An acceptor in a spherical valence band without spin–orbit coupling under uniaxial strain

The Luttinger parameters are γ₁ = 1 and γ₂ = γ₃ = 0.1. With spin-1 matrices J, in effective atomic units, H = 0.7p² − 0.3(p·J)² + 0.05J_z² − 1/r. Enclose E, the lowest level with F_z = L_z + J_z = 1 and even parity, in the 3D continuum.

Bounds are rounded outwards (lower ones down, upper ones up). Gaps and percentages come from the printed numbers.

The bands' inverse masses are 0.8 and 1.4. At p = 0 the states J_z = 1, 0, −1 have energies 0.05, 0 and 0.05, so the lowest edge is E₀ = 0. The kinetic energy is ½p·Gp for a 9×9 matrix G, whose symmetric choice has eigenvalues 0.5 (×3), 1.1 (×5) and 2. The momenta commute, so 0.3iε_abc J_c can be added to G_ab for free, which makes them 0.8 (×8) and 2.6.

The kinetic energy is at least 0.4p², and the sector's lowest Coulomb level has n = 1, so E ≥ −1/(2·0.8·1²) ≥ −0.6250. From above, the trial function e^(−λr) with nℓ, m, spin = 1s, 0, 1 has ⟨H⟩ = 0.5λ² − λ + 0.05, and λ = 1 gives E ≤ −0.45.

To prove E ≥ ε, show that H − ε has no negative eigenvalue. For a share t of the kinetic energy, write H − ε = [t(p² + λ²)/2 − 1/r] + W. The bracket is diagonal in the Sturmians, which are Coulomb functions with the common exponent λ and ⟨1/r⟩ = 1. Its entries are tλn − 1, with n = radial nodes + ℓ + 1, so only the first few are negative. W is a sum of squares ‖Xψ‖². Projecting each Xψ on a few Sturmians can only lower it, and leaves a finite matrix (Bazley–Fox).

Take t = 0.79, λ = 1.2 and ε = −0.5689, so that W = ½p·(G − 0.79)p + diag(0.0501, 0.0001, 0.0501). Drop the last term, which is positive. Let c₁ to c₁₀ be ψ's coefficients on (nℓ, m, spin) = (1s, 0, 1), (2s, 0, 1), (3s, 0, 1), (3d, 2, −1), (3d, 1, 0), (3d, 0, 1), (4s, 0, 1), (4d, 2, −1), (4d, 1, 0), (4d, 0, 1). The bracket is nonnegative on all others, and on these it gives
  −0.052c₁² + 0.896c₂² + 1.844c₃² + 1.844c₄² + 1.844c₅² + 1.844c₆² + 2.792c₇² + 2.792c₈² + 2.792c₉² + 2.792c₁₀².
Projected on n ≤ 3, the term in p·(G − t)p adds
  0.1134(c₁ + (√2/3)c₂ − (√3/3)c₃ + (40/21)c₄ − (20√2/21)c₅ + (20√6/63)c₆ − (1/3)c₇ + (20√6/63)c₈ − (20√3/63)c₉ + (20/63)c₁₀)²
  + 0.1260(c₂ − (√2/2)c₇ + (20√3/21)c₈ − (10√6/21)c₉ + (10√2/21)c₁₀)²
  + 0.02777(c₄ − (10√2/27)c₅ + (10√6/81)c₆ + (√6/6)c₈ − (10√3/81)c₉ + (10/81)c₁₀)²
  + 0.009867(c₅ − (10√3/111)c₆ + (√6/6)c₉ − (5√2/111)c₁₀)²
  + 0.007849(c₆ + (√6/6)c₁₀)²
  + 0.02314(c₈ − (10√2/27)c₉ + (10√6/81)c₁₀)²
  + 0.008222(c₉ − (10√3/111)c₁₀)²
  + 0.006541(c₁₀)².
The sum has the diagonal 0.0614, 1.05, 1.88, 2.28, 2.07, 1.92, 2.87, 3.23, 3.02, 2.87. Eliminating c₁₀ down to c₁ gives the pivots 2.87, 3.01, 3.19, 2.85, 1.92, 2.05, 2.21, 1.87, 1.01, 0.027. With no negative pivots, E ≥ −0.5689.

Now every square is projected on n ≤ N + 1 and ℓ ≤ max ℓ + 1. The upper bound is Rayleigh–Ritz's on n ≤ N, with its own λ, and both are checked in interval arithmetic.
N | max ℓ | functions | λ | t | lower | upper | gap/binding | seconds, given λ
1 | 0 | 1 | 1.1 | 0.798 | −0.502 | −0.450 | 0.11 | 0.09
2 | 1 | 2 | 1.1 | 0.79 | −0.4916 | −0.450 | 0.086 | 0.07
3 | 2 | 6 | 1.1 | 0.79 | −0.4870 | −0.4807 | 0.013 | 0.08
5 | 4 | 17 | 1.1 | 0.79 | −0.4843 | −0.48220 | 0.0044 | 0.08
7 | 5 | 31 | 1.1 | 0.79 | −0.48338 | −0.482562 | 0.0017 | 0.09
10 | 6 | 64 | 1.1 | 0.79 | −0.48295 | −0.482610 | 7.0e-4 | 0.1
14 | 7 | 104 | 1.1 | 0.79 | −0.48277 | −0.482631 | 2.9e-4 | 0.1
20 | 8 | 200 | 1.1 | 0.79 | −0.482688 | −0.4826356 | 1.1e-4 | 0.2
28 | 10 | 358 | 1.1 | 0.79 | −0.482657 | −0.4826365 | 4.2e-5 | 0.5
40 | 13 | 634 | 1.1 | 0.79 | −0.4826441 | −0.4826367 | 1.5e-5 | 1
The binding energy obeys 0.4826367 ≤ −E ≤ 0.4826441, and relative gaps use its lower end. The earlier lower bounds fall short of the best upper one by 29% (heaviest mass) and 18% (the worked projection).

Keeping only the lowest angular momenta, at N = 20 and the same λ, with t searched afresh:
max ℓ | its weight in ψ at N = 40 (uncertified) | lower | upper
0 | 0.9740 | −0.4837 | −0.449
2 | 0.0259 | −0.482688 | −0.4826351
4 | 4.9e-7 | −0.482688 | −0.4826356
6 | 8.7e-12 | −0.482688 | −0.4826356

The best Ritz function's moments (uncertified), with the first trial's in brackets, are ⟨1/r⟩ ≈ 1.06 (1.00), ⟨r⟩ ≈ 1.42 (1.50), ⟨p²⟩ ≈ 1.19 (1.00), ⟨J_z⟩ ≈ 0.962 (1.00) and ⟨J_z²⟩ ≈ 0.991 (1.00).

Other levels, bounded the same way:
sector | level | lower | upper | level − E ≥ | ≤
F_z = 0, even | 1 | −0.53155 | −0.53152 | −0.04892 | −0.04887
F_z = 1, odd | 1 | −0.14573 | −0.14572 | 0.33690 | 0.33693
F_z = 0, odd | 1 | −0.12077 | −0.12076 | 0.36186 | 0.36189

Varying the coefficient of J_z²:
coefficient of J_z² | binding at least | at most
0 | 0.53223 | 0.53226
0.025 | 0.50743 | 0.50746
0.05 | 0.48263 | 0.48265
0.1 | 0.43309 | 0.43313
0.2 | 0.33424 | 0.33429